A conformal image of the disc, of degree 6

The region is the image of |z| < 1 under f = z + z²/2 + z³/6 + z⁴/8 + z⁵/10 + z⁶/12. Bound the lowest eigenvalue λ of the continuum −∇² with a hard wall.

Bounds are rounded outwards (lower ones down, upper ones up). Gaps and percentages come from the printed bounds.

Here f′ = 1 + z + z²/2 + z³/2 + z⁴/2 + z⁵/2. As (1 − z)f′ = 1 − z²/2 − z⁶/2 has a positive real part, f is close-to-convex and so one-to-one (Kaplan). Pulled back to the disc, with z = r exp(iθ), the problem is −∇²ψ = λ|f′|²ψ. The area is π(1 + 1/2 + 1/12 + 1/16 + 1/20 + 1/24) ≤ 1.73750π, so with j = 2.4048255…, Faber–Krahn gives λ ≥ j²/1.73750 ≥ 3.328. The trial state 1 − r² gives λ ≤ 1/(1/6 + 1/24 + 1/240 + 1/480 + 1/840 + 1/1344) ≤ 4.619. The torsion function solves −∇²w₁ = |f′|² term by term:

source | term of w₁ | ∫source×w₁/π
1 | (1 − r²)/4 | 5/28
r² | (1 − r⁴)/16 | 223/3584
r⁴/4 | (1 − r⁶)/144 | 0.007994
r⁶/4 | (1 − r⁸)/256 | 0.004887
r⁸/4 | (1 − r¹⁰)/400 | 0.003303
r¹⁰/4 | (1 − r¹²)/576 | 0.002384
2r × cos θ | (r − r³)/4 × cos θ | 79/1344
r³ × cos θ | (r − r⁵)/24 × cos θ | 0.015092
r⁵/2 × cos θ | (r − r⁷)/96 × cos θ | 0.004612
r⁷/2 × cos θ | (r − r⁹)/160 × cos θ | 0.003117
r⁹/2 × cos θ | (r − r¹¹)/240 × cos θ | 0.002250
r² × cos 2θ | (r² − r⁴)/12 × cos 2θ | 17/2520
r⁴ × cos 2θ | (r² − r⁶)/32 × cos 2θ | 0.004157
r⁶/2 × cos 2θ | (r² − r⁸)/120 × cos 2θ | 0.001413
r⁸/2 × cos 2θ | (r² − r¹⁰)/192 × cos 2θ | 0.001024
r³ × cos 3θ | (r³ − r⁵)/16 × cos 3θ | 1/336
r⁵ × cos 3θ | (r³ − r⁷)/40 × cos 3θ | 0.002016
r⁷/2 × cos 3θ | (r³ − r⁹)/144 × cos 3θ | 0.000729
r⁴ × cos 4θ | (r⁴ − r⁶)/20 × cos 4θ | 1/700
r⁶ × cos 4θ | (r⁴ − r⁸)/48 × cos 4θ | 0.001029
r⁵ × cos 5θ | (r⁵ − r⁷)/24 × cos 5θ | 1/2016

The last column adds up to m₁ ≤ 0.36523. The disc with the same torsional rigidity πm₁ has a lower level (Kohler-Jobin), so λ ≥ j²/√(8m₁) ≥ 3.3832. Iterate −∇²wₙ₊₁ = |f′|²wₙ exactly, with mₙ = ∫|f′|²wₙ/π and m₀ = area/π. Then wₙ has the energy m₂ₙ₋₁/m₂ₙ, an upper bound, and the variance m₂ₙ₋₂/m₂ₙ − (m₂ₙ₋₁/m₂ₙ)². From below, Payne–Rayner's (∫ψ)² ≥ (4π/λ)∫ψ² gives λ²ⁿ⁺¹ ≥ 4/m₂ₙ, and Temple can use λ₂ ≥ 6.65, twice Faber–Krahn's bound (Krahn–Szegő).

n | m₂ₙ₋₁ | m₂ₙ | variance | Payne–Rayner | Temple | upper | Temple's gap/upper | time so far
1 | 0.3652265 | 0.1031732 | 4.31 | 3.3845 | 2.154 | 3.540 | 39% | 3 ms
2 | 0.03010048 | 0.008828197 | 0.062 | 3.3981 | 3.390 | 3.410 | 0.59% | 20 ms
3 | 0.002591725 | 0.0007610014 | 0.00213 | 3.4003 | 3.40502 | 3.40568 | 0.019% | 80 ms

The best mixtures of the first two, three and four iterates put λ in [3.3971, 3.4062], [3.405502, 3.405529] and [3.405526, 3.405527]. Against the last upper bound, Faber–Krahn is 2.3% too low, and Kohler-Jobin 0.66%.